Necessary and sufficient conditions for the well e^(−r) + e^(−8r) to bind

In the continuum in three dimensions, H = −∇² − g v(r) (ħ = 1, mass ½), with v(r) = e^(−r) + e^(−8r). For angular momenta ℓ = 0, 1, 2, 3, 5, 7 and 12, bound the coupling at which the first bound state appears.

Bounds and their coefficients are rounded outwards (lower bounds down, sufficient couplings up). The table of lower bounds and the errors come from the printed numbers.

With t = ln r and λ = ℓ + ½, a sector binds exactly when some w(t), which stands for √r times the radial function, has ∫(w′² + λ²w²) dt < g∫q w² dt, where q = r²v. Hölder's inequality and the sharp Sobolev inequality on the line then require g^p I(p) ≥ C(2λ)^(2p−1), with I(p) = ∫q^p dt and C = p^p Γ(p)²/((p − 1)^(p−1) Γ(2p)) (Glaser–Martin–Grosse–Thirring). p = 1 is Bargmann's condition.

I(1) = ∫ [r e^(−r) + r e^(−8r)] dr = 1 + 1/64 = 65/64 ≈ 1.01563, so g ≥ 128λ/65
I(5/4) = ∫ r^(3/2) (e^(−r) + e^(−8r))^(5/4) dr ≈ 0.769669, so g ≥ 3.1792λ^(6/5)
I(3/2) = ∫ r²(e^(−r) + e^(−8r))^(3/2) dr ≈ 0.597669, so g ≥ 3.5992λ^(4/3)
I(2) = ∫ [r³e^(−2r) + 2r³e^(−9r) + r³e^(−16r)] dr = 3/8 + 4/2187 + 3/32768 = 27011489/71663616 ≈ 0.376921, so g ≥ 3.7616λ^(3/2)
I(3) = ∫ [r⁵e^(−3r) + 3r⁵e^(−10r) + 3r⁵e^(−17r) + r⁵e^(−24r)] dr = 40/243 + 9/25000 + 360/24137569 + 5/7962624 ≈ 0.164985, so g ≥ 3.5207λ^(5/3)
I(4) = ∫ [r⁷e^(−4r) + 4r⁷e^(−11r) + 6r⁷e^(−18r) + 4r⁷e^(−25r) + r⁷e^(−32r)] dr ≈ 0.0770012, so g ≥ 3.2573λ^(7/4)
I(6) = ∫ [r¹¹e^(−6r) + 6r¹¹e^(−13r) + 15r¹¹e^(−20r) + 20r¹¹e^(−27r) + 15r¹¹e^(−34r) + 6r¹¹e^(−41r) + r¹¹e^(−48r)] dr ≈ 0.0183480, so g ≥ 2.9051λ^(11/6)
p → ∞ is Hardy's bound. q peaks at r ≈ 2.00, where dq/dr = (2r − r²)e^(−r) + (2r − 8r²)e^(−8r) vanishes, and q ≤ 0.54135 gives g ≥ 1.8472λ².

The resulting lower bounds on g are:
ℓ | p = 1 | 5/4 | 3/2 | 2 | 3 | 4 | 6 | ∞
0 | 0.984 | 1.383 | 1.4283 | 1.32 | 1.10 | 0.968 | 0.815 | 0.461
1 | 2.95 | 5.17 | 6.18 | 6.91 | 6.92 | 6.62 | 6.10 | 4.15
2 | 4.92 | 9.54 | 12.2 | 14.8 | 16.212 | 16.19 | 15.58 | 11.5
3 | 6.89 | 14.2 | 19.1 | 24.6 | 28.40 | 29.172 | 28.88 | 22.6
5 | 10.8 | 24.5 | 34.9 | 48.5 | 60.3 | 64.3 | 66.144 | 55.8
7 | 14.7 | 35.6 | 52.8 | 77.2 | 101 | 110.7 | 116.7 | 103
12 | 24.6 | 65.8 | 104 | 166 | 237 | 270 | 297 | 288

As v never rises, the s wave also needs √g ∫√v dr ≥ π/2 (Calogero–Cohn), and ∫√v dr ≈ 2.06006 gives g ≥ 0.58. Martin's s-wave condition is g² ∫v dr ∫r²v dr ≥ 1. Here ∫v dr = 1 + 1/8 = 9/8 = 1.125 and ∫r²v dr = 2 + 1/256 = 513/256 ≈ 2.00391, so g ≥ 0.66.

Any trial w gives a sufficient coupling, the left side's integral over the right's. Calogero's has a kink at r = R, and the Sobolev optimizers are smooth.
ℓ = 0: √min(r/R, R/r) with R = 1.8 gives 1/0.59902, or 1.67. √sech(ln(r/1.7)) gives (3π/8)/0.818019, or 1.4402.
ℓ = 1: min(r/R, R/r)^(3/2) with R = 1.9 gives 3/0.30879, or 9.72. sech(3 ln(r/1.8)/2) gives 4/0.562209, or 7.115.
ℓ = 2: min(r/R, R/r)^(5/2) with R = 2 gives 5/0.20211, or 24.8. sech²(5 ln(r/1.9)/4) gives 8/0.489036, or 16.359.
ℓ = 3: min(r/R, R/r)^(7/2) with R = 2 gives 7/0.14895, or 47.0. sech³(7 ln(r/1.9)/6) gives (64/5)/0.436955, or 29.294.
ℓ = 5: min(r/R, R/r)^(11/2) with R = 2 gives 11/0.096865, or 113.6. sech⁵(11 ln(r/1.9)/10) gives (512/21)/0.367971, or 66.258.
ℓ = 7: min(r/R, R/r)^(15/2) with R = 2 gives 15/0.071551, or 210. sech⁸(15 ln(r/1.9)/16) gives (98304/2431)/0.342548, or 118.05.
ℓ = 12: min(r/R, R/r)^(25/2) with R = 2 gives 25/0.043170, or 580. sech⁸(25 ln(r/2)/16) gives (163840/2431)/0.214726, or 313.9.

A validated node count gives the true thresholds, and relative errors are measured from the middle of its interval. The table has them for the better upper bound and for the best finite p above. Its last columns share out the latter's loss, unless that is negligible, between the two inequalities, in the true state (uncertified).
ℓ | between | upper bound's error | p | its error | Hölder's share | Sobolev's
0 | 1.43811 and 1.43812 | 0.14% | 3/2 | 0.68% | 84% | 16%
1 | 7.0410 and 7.0411 | 1.1% | 3 | 1.7% | 63% | 37%
2 | 16.3064 and 16.3065 | 0.32% | 3 | 0.58% | 66% | 34%
3 | 29.2528 and 29.2529 | 0.14% | 4 | 0.28% | 66% | 34%
5 | 66.2137 and 66.2138 | 0.067% | 6 | 0.11% | 67% | 33%
7 | 117.944 and 117.945 | 0.089% | 6 | 1.1% | 54% | 46%
12 | 311.91 and 311.92 | 0.64% | 6 | 4.8% | 53% | 47%